Jaynes–Cummings–Hubbard model on the Union Jack lattice at filling 1

Each site of the infinite Union Jack lattice (a square lattice of A sites, with a B site in every square joined to its corners) holds any number of photons a, and one two-level atom with lowering operator σ, so that n = a†a + σ†σ counts excitations. An A site (1/2 of all) has 4 square bonds and 4 diagonal bonds, and a B site has 4 diagonal bonds.
H = −Σ_square K_ij − 2 Σ_diagonal K_ij + Σ u_i, with K_ij = a_i†a_j + h.c. and u = 30σ†σ − 60(a†σ + σ†a).
Bound e, the lowest energy per site at mean density ⟨n⟩ = 1.

Bounds and percentage ranges are rounded outwards (lower ends down, upper ends up), and the tail's coefficients down. Gaps and other percentages come from the printed numbers.

Anderson's bound writes H as a sum of overlapping cluster Hamiltonians h, each at least its lowest level. A chemical potential handles the density: replacing u by v = u + 39n shifts e by 39. Each h conserves N = Σ n, so small N can be diagonalized (levels at or near the minimum are rounded down, to certified floors). For the tail of large N, h is bounded by a sum of one-site floors, since ±K_ij ≤ n_i + n_j, and a tangent to the lower polariton, 15 − √(225 + 3600n), gives u ≥ −2888/91 − (1800/91)n.
A square bond has h = −K₁₂ + (1/12)(v₁ + v₂). On |σ, σ⟩, |a, σ⟩, |a, a⟩, |aσ, 0⟩, |a², 0⟩ (symmetrized) it is [23/2, −5√2, 0, 0, 0; −5√2, 9, −5√2, −1, 0; 0, −5√2, 13/2, 0, −2; 0, −1, 0, 9, −5√2; 0, 0, −2, −5√2, 13/2]. For N = 0…5 the lowest levels are 0, −1.297, −2.0701, −2.047, −1.679, −1.09. For whole n the floor is (219/364)n − 722/273 ≥ 0.6n − 722/273 on each end, so h ≥ 0.6N − 5.2894, which is at least −1.6894 from N = 6 on.
A diagonal bond, from A to B, has h = −2K₁₂ + (1/6)v₁ + ¼v₂. For N = 0…7 the lowest levels are 0, −2.958, −4.5977, −4.116, −2.822, −1.012, 1.165, 3.618. For whole n the floor is (219/182)n − 5.2894 ≥ 1.2n − 5.2894 on A and 2.8049n − 722/91 ≥ 1.2n − 722/91 on B, so h ≥ 1.2N − 13.224, which is at least −3.624 from N = 8 on.
So e ≥ −39 − 2.0701 + 2 × (−4.5977) ≥ −50.266.

Trial states bound e from above. The best Gutzwiller product of one-site states that was found has probabilities P(0), P(1), … ≈ 0.156, 0.669, 0.160, 0.014, 0.001, <0.001, … with |⟨a⟩| = 0.76 and |⟨σ⟩| = 0.38 on A, and 0.153, 0.735, 0.107, 0.005, <0.001, … with |⟨a⟩| = 0.66 and |⟨σ⟩| = 0.35 on B. From its unrounded amplitudes, on-site energy −43.252 and hopping −5.1277 give e ≤ −48.379. Products of clusters of 2 sites, holding 1/4 of the diagonal bonds, give −48.410. Those of 3 sites, holding 1/6 of the square bonds and 1/3 of the diagonal bonds, give −48.425.

In the table, a cluster's bonds first have equal weights within a class, each with its share of its ends. Then each u, n and bond gets its own weight. The chemical potential is optimized for every entry. Sectors up to the listed N are certified one by one, on symmetric states, which hold the lowest level by Perron–Frobenius. Gaps from the reweighted bounds to −48.425 are relative to T = 5.11, the size of the hopping energy in the cluster product.
clusters | sites | N ≤ | states in the largest sector | e ≥ (equal) | e ≥ (reweighted) | gap | seconds
bonds | 2, 2 | 18 | 72 | −50.265 | −50.255 | 36% | 0.2
pairs of adjacent bonds of one class | 3, 3, 3 | 26 | 1379 | −49.681 | −49.582 | 23% | 6
triangles | 3 | 13 | 352 | −49.576 | −49.576 | 23% | 0.3
two triangles on one bond | 4, 4 | 34 | 53653 | −49.303 | −49.246 | 16% | 70

Once averaged over the lattice's symmetries, a state has the same ⟨n⟩, ⟨u⟩ and ⟨K⟩ throughout each class, and reweighting exploits that. The optimum of the equally weighted two triangles on one bond has these uncertified averages (leaving out a cluster whose bonds' best weights are nearly 0, where any missing share lies):
part | averages | its best share of the class's u or K
α: 2 A sites of degree 2 | ⟨n⟩ = 0.99, ⟨u⟩ = −43.85 | 0.47
β: 1 A site of degree 3 | ⟨n⟩ = 1.02, ⟨u⟩ = −44.58 | 0.52
γ: 1 B site of degree 3 | ⟨n⟩ = 1.00, ⟨u⟩ = −44.16 | 1.00
2 square bonds α–β | ⟨K⟩ = 1.09 | 0.99
2 diagonal bonds α–γ | ⟨K⟩ = 1.01 | 0.59
1 diagonal bond β–γ | ⟨K⟩ = 1.04 | 0.40
After reweighting, ⟨u⟩ = −44.08 on A sites, ⟨u⟩ = −44.20 on B sites, ⟨K⟩ = 1.03 on square bonds and ⟨K⟩ = 1.02 on diagonal bonds. Leaving the weights of n, of u or of the bonds unoptimized gives −49.299, −49.300 or −49.293. With all weights free, also making equivalent sites agree on every P(n) up to n = 4 gives −49.245. Thus −49.245 ≤ e ≤ −48.425, and the Gutzwiller bound is too high by 0.90% to 17% of T.

With the hopping scaled by s, using reweighted triangles:
s | e ≥ | Gutzwiller e ≤
1/4 | −46.999 | −46.846
1/2 | −47.505 | −46.846
3/4 | −48.385 | −47.284
5/4 | −50.991 | −49.785
3/2 | −52.563 | −51.368
2 | −56.004 | −54.847
As e is concave in s, the true hopping energy at s = 1 is at least (−56.004 + 48.425)/1 = −7.579 and at most (−48.425 + 46.999)/0.75 < −1.901.